How low can the lattice energy of rigid-ion RbAgF₂ be, over all crystal structures?

Ions are modelled as classical hard spheres with central point charges: Rb⁺ of radius 1.5 Å, Ag⁺ of radius 1.15 Å and F⁻ of radius 1.35 Å. Two ions that don't overlap have the energy Z_i Z_j/r, with r in Å, so the unit is e²/(4πε₀ Å), about 14.4 eV. The radii only define a model, which needn't reproduce a real compound. Bound E₀, the infimum of the Ewald energy per formula unit over all periodic arrangements with the composition RbAgF₂, at any density and with any cell.

Bounds are rounded outwards (lower ones down, upper ones up), and the separate crystals' energies up. Gaps come from the printed bounds, as does the final percentage saved, which is rounded up.

Onsager spreads each charge over its ion's surface. By Newton's theorem no pair energy changes, and the total with the self-energies Z²/(2R) is a nonnegative field energy. So E₀ ≥ −(1/1.5 + 1/1.15 + 2/1.35)/2 ≈ −(0.6667 + 0.8696 + 1.4815)/2 ≥ −1.509. Shells of like sign may overlap, since that only lowers their repulsion. So the cations' shells can grow by δ if the anions' shrink by δ. The best δ solves 1/(1.5 + δ)² + 1/(1.15 + δ)² = 2/(1.35 − δ)², and δ = 0.03 gives E₀ ≥ −(1/1.53 + 1/1.18 + 2/1.32)/2 ≈ −(0.6536 + 0.8475 + 1.5152)/2 ≥ −1.509.

The contact distances are Rb–Rb 3, Rb–Ag 2.65, Rb–F 2.85, Ag–Ag 2.3, Ag–F 2.5, F–F 2.7, and the radius ratios are 1.11 and 0.85. Each structure type (or its antitype) below has its free parameters tuned within a range and is shrunk until ions touch. Only the nearest shells are listed.
type | F around Rb | F around Ag | touching, to 0.5% | volume (Å³) | E, at most
α-NaFeO₂ (c/a = 5.06) | 6 at 2.85, 2 at 4.42 | 6 at 2.50, 6 at 4.49 | Rb–F, Ag–F | 75.8 | −1.2934
γ-LiFeO₂ (c/a = 1.88) | 6 at 2.85, 8 at 4.74 | 2 at 2.51, 4 at 2.85 | Rb–F, Ag–F | 86.9 | −1.2570
chalcopyrite (c/a = 1.5) | 4 at 2.85, 4 at 4.33 | 4 at 2.50, 4 at 4.54 | Rb–F, Ag–F | 111 | −1.2301
The first is R-3m (hexagonal axes) with a = 3.729 and c/a = 5.063, Rb at (0, 0, 0), Ag at (0, 0, 1/2), F at (0, 0, 0.234). Separate crystals, RbF (CsCl type, −0.61848) + AgF (CsCl type, −0.70506), give −1.3235, which is lower.
The α-NaFeO₂ type lies 0.2156 above the better smearing bound. No shells overlap in it, so all of that is field energy.

More generally, replace each pair energy by a smooth h_ij(r) that is no larger beyond contact. If the matrix of Fourier transforms ĥ_ij(k) is positive semidefinite, the sum of h over all pairs and self-pairs is a sum of squares over k, so E₀ ≥ −[h_RbRb(0) + h_AgAg(0) + 2h_FF(0)]/2. A semidefinite program takes h_ij as a Gaussian-smoothed pair energy plus a polynomial in r² times a Gaussian, and interval arithmetic verifies it. Its dual is the relaxed optimum, a set of neighbour shells (uncertified, and counted only above 0.02 neighbours) that no crystal need have. Gaps are relative to the best lattice energy found.
method | F touching Rb | F touching Ag | h_RbRb(0), h_AgAg(0), h_FF(0) | lower bound | gap | seconds (per Gaussian width)
ionic radii | – | – | 0.6667, 0.8696, 0.7407 | −1.509 | 14% | –
shifted radii | – | – | 0.654, 0.847, 0.758 | −1.509 | 14% | –
degree 3 | 7.2 | 9.32 | 0.61263, 0.75882, 0.69233 | −1.3781 | 4.1% | 1.2
degree 7 | 6.62 | 8.35 | 0.58619, 0.75422, 0.67943 | −1.3497 | 2.0% | 1.7
degree 15 | 6.47 | 8.2 | 0.5833, 0.7549, 0.6773 | −1.3464 | 1.7% | 3.6
degree 23 | 6.47 | 8.2 | 0.58332, 0.75493, 0.67714 | −1.3463 | 1.7% | 6.4
So −1.3463 ≤ E₀ ≤ −1.3235.

nearest shells | relaxed optimum | α-NaFeO₂ type
Rb around Rb | 0.66 at 3.98, 8.97 at 5.49 | 6 at 3.73, 6 at 6.46
Ag around Rb | 7.22 at 3.52, 4.29 at 5.09 | 6 at 3.81, 6 at 5.33
F around Rb | 6.47 at 2.85, 18.5 at 5.29 | 6 at 2.85, 2 at 4.42
Ag around Ag | 4.81 at 3.06, 11.2 at 4.69 | 6 at 3.73, 6 at 6.46
F around Ag | 8.2 at 2.50, 23.3 at 4.87 | 6 at 2.50, 6 at 4.49
F around F | 10.4 at 3.43, 12.5 at 5.02 | 3 at 3.33, 6 at 3.73
Without the hard cores between like charges, the gap grows by less than a hundredth of itself.

So forming RbAgF₂ from the separate crystals above can save at most 1.8% of their lattice energy.